Two bosons in a triple well, in one dimension

Two bosons (ħ = m = 1) move in the continuum on the whole line, in the potential v(x) = −3 exp(−(x + 2)²) − 3.5 exp(−x²) − 3 exp(−(x − 2)²). They have the Gaussian repulsion w(r) = 0.5 exp(−r²). E is the lowest level, and E′ the second level.

Bounds, including those on v, orbital energies and Onsager's cost, are rounded outwards (lower ones down, upper ones up). Gaps come from the printed numbers.

Cutting the line at ±7 with Neumann conditions can only lower E, and v ≥ −0.001 outside. With one or two particles out there, their repulsion dropped and the rest bounded as below, the energy is at least −2.847 − 0.001 = −2.848 or −2 × 0.001 = −0.002. So a lower bound for |x| < 7 holds on the whole line, up to −2.848.

Inside the cuts, orbitals 1 to 4 have energies of at least −2.847, −2.278, −1.913, −0.943. Dropping w gives E ≥ −2 × 2.847 = −5.694.

Onsager: w is positive definite, so the two particles with countercharges 0.3, 1.1 and 0.3 at −2, 0 and 2 have energy ≥ 0, self-terms included. In place of their repulsion, v gains 0.3w(|x + 2|) + 1.1w(|x|) + 0.3w(|x − 2|), at a cost of ½(2 + 0.3² + 1.1² + 0.3²)w(0) + 0.66w(2) + 0.09w(4) ≤ 0.854. The new levels inside the cuts give E ≥ −2 × 2.474 − 0.854 = −5.802, worse than dropping w.

A preliminary trial state gives E ≤ −5.46. Bazley's inequality w ≥ P[P(w + c)⁻¹P]⁻¹P − c holds for any projection P and shift c > 0. If P keeps the orbital products with energy under the cutoff −5.46 + c, all others stay at or above −5.46, and a finite matrix gives the bound. For the orbitals (1,1) alone, ⟨w⟩ ≈ 0.248 would become 1/1.096 − 0.7 ≈ 0.212 at c = 0.7. The cutoff −4.76 keeps (1,1) and (1,2), where 1/(w + 0.7) ≈ [[1.096, 0], [0, 1.183]]. From unrounded entries and orbital energies, H becomes [[−5.4803, 0], [0, −4.9784]], which gives −5.481. The final trial state's main configurations in the first eight orbitals have these uncertified weights.
orbitals | energy | in that matrix's lowest state | in the final trial state
(1,1) | −2 × 2.847 = −5.694 | 1.0000 | 0.9770
(1,3) | −2.847 − 1.913 = −4.760 | left out | 0.0163
(2,2) | −2 × 2.278 = −4.556 | left out | 0.0046
(3,3) | −2 × 1.913 = −3.826 | left out | 0.0011
(2,4) | −2.278 − 0.943 = −3.221 | left out | 0.0006
all others | – | under 0.0005 | 0.0004

Rayleigh–Ritz with walls at ±7 gives upper bounds, and gaps are relative to w's effect, 0.225.
c | cutoff | Neumann states | lower | upper | gap | time
0.7 | −4.76 | 2 | −5.481 | −5.444 | 16% | 50 ms
1.5 | −3.96 | 5 | −5.4718 | −5.4638 | 3.6% | 50 ms
3 | −2.46 | 14 | −5.4692 | −5.4672 | 0.89% | 50 ms
5 | −0.46 | 36 | −5.46871 | −5.46837 | 0.15% | 60 ms
10 | 4.54 | 122 | −5.468630 | −5.468616 | 0.0062% | 90 ms
Neumann cuts at ±3 give −5.516 inside and −3.965 outside, and walls there give −5.436. Neumann cuts at ±4 give −5.470 inside and −2.902 outside, and walls there give −5.468. Altogether −5.468630 ≤ E ≤ −5.468616.

The same method encloses the other states.
state | bound without w (inside the cuts) | main orbitals and weight | lower | upper | minus E
second level | −5.125 | (1,2), 98% | −4.9670080 | −4.9670038 | [0.5016080, 0.5016262]
third level | −4.760 | (1,3), 85% | −4.6095396 | −4.6095377 | [0.8590764, 0.8590923]

Other repulsions give:
w | E | E′ − E
0.05 exp(−r²) | [−5.66809, −5.66808] | [0.56179, 0.56181]
0.125 exp(−r²) | [−5.63208, −5.63207] | [0.55134, 0.55136]
0.25 exp(−r²) | [−5.57444, −5.57443] | [0.53416, 0.53418]
0.75 exp(−r²) | [−5.37604, −5.37603] | [0.47286, 0.47288]